He⁺ in a spherical cavity with a screening cloud and a Neumann wall: local-energy bounds

In atomic units, H = −½∇² − 2/r + 0.3 − 0.004r² acts in the 3D continuum region r < 5, with ∂ψ/∂r = 0 at r = 5. The terms after the first two are the potential of a uniform cloud of charge −1 that fills the ball. Bound E, the second level with ℓ = 3, from both sides. Levels are counted within that sector.

Bounds are rounded outwards (lower ones down, upper ones up). Gaps come from the printed numbers.

Put r = 5x and write the radial function as r³ f(x). On 0 < x < 1,
  Hf = [−x f″ − 8f′ − (20 − 15x + 5x³)f]/(50x).
The boundary condition is f′(1) = −3f(1). Any such f with one simple node and a bounded local energy e = Hf/f is the second eigenfunction of H − e, with eigenvalue 0, so E lies between the extremes of e. The node is put at x = 4/5. For e to stay finite, f needs f′(0) = −(5/2)f(0) (the cusp) and f″(4/5) = −10f′(4/5).

The simplest choice is f = 3200 − 8000x + 4676x² + 1645x³ − 1550x⁴ = (4 − 5x)(800 − 1000x − 81x² + 310x³). Then e = (30958 − 27020x − 11415x² + 9650x³ + 405x⁴ − 1550x⁵)/(40000 − 50000x − 4050x² + 15500x³), which is least at x = 1 and greatest near x = 0.86, so 514/725 ≤ E ≤ 1.271.

Degree 6 allows:
  f = (4 − 5x)(32 − 40x − 27x² + 63x³ − 32x⁴ + 5x⁵) = 128 − 320x + 92x² + 387x³ − 443x⁴ + 180x⁵ − 25x⁶,
  f′ = −320 + 184x + 1161x² − 1772x³ + 900x⁴ − 150x⁵,
  f″ = 184 + 2322x − 5316x² + 3600x³ − 750x⁴,
  50x·Hf = 6664x − 18250x² + 12492x³ + 5465x⁴ − 8755x⁵ + 1265x⁶ + 1840x⁷ − 900x⁸ + 125x⁹,
  e = (1666 − 2480x + 23x² + 1395x³ − 445x⁴ − 240x⁵ + 160x⁶ − 25x⁷)/(1600 − 2000x − 1350x² + 3150x³ − 1600x⁴ + 250x⁵).
Expand both polynomials in x^j(1 − x)^(7 − j):
j | numerator | denominator | ratio
0 | 1666 | 1600 | 1.041
1 | 9182 | 9200 | 0.998
2 | 20129 | 20250 | 0.994
3 | 22620 | 22400 | 1.010
4 | 14075 | 13500 | 1.043
5 | 4811 | 4450 | 1.081
6 | 822 | 750 | 1.096
7 | 54 | 50 | 1.080
The denominators are positive, so f has no other zero and e is a weighted mean of the ratios. Rows 2 and 6 prove 0.994 ≤ E ≤ 1.096. Subdivision sharpens that to 1.006 ≤ E ≤ 1.086, with e least near x = 0.32.

The next level in the sector is Δ ≈ 1.28 higher. Polynomials that share a numerical solution's node, near x = 0.7956, are fitted to flatten e about its energy. Checked exactly, they give:
degree | lower | upper | gap/Δ | seconds
6 | 1.023 | 1.048 | 0.020 | 0.01
8 | 1.03500 | 1.03533 | 2.6e-4 | 0.02
10 | 1.03516547 | 1.03516648 | 7.9e-7 | 0.02

At E ≈ 1.0352 the eigenfunction's series begins 1 − 2.5x + 0.736x² + 2.57x³ − 1.90x⁴ − 0.735x⁵, and f/128 begins 1 − 2.5x + 0.719x² + 3.02x³ − 3.46x⁴ + 1.41x⁵. The printed f of degree 6 has ⟨r⟩ ≈ 3.093, against 3.096 for the eigenfunction (both uncertified). Its bounds are 0.063 Δ apart, while its mean energy is only 6.9e-5 Δ below E (from unrounded values). With the node held at 4/5, the fit of degree 10 gives only 1.018 ≤ E ≤ 1.099, a gap of 0.063 Δ.

Local-energy bounds on the lowest level at four values of ℓ:
ℓ | lower | upper
0 | −1.7031 | −1.7030
1 | −0.2784 | −0.2783
2 | −0.0566 | −0.0565
3 | 0.1488 | 0.1489
So E lies above the lowest levels of ℓ = 0, 1, 2 and 3.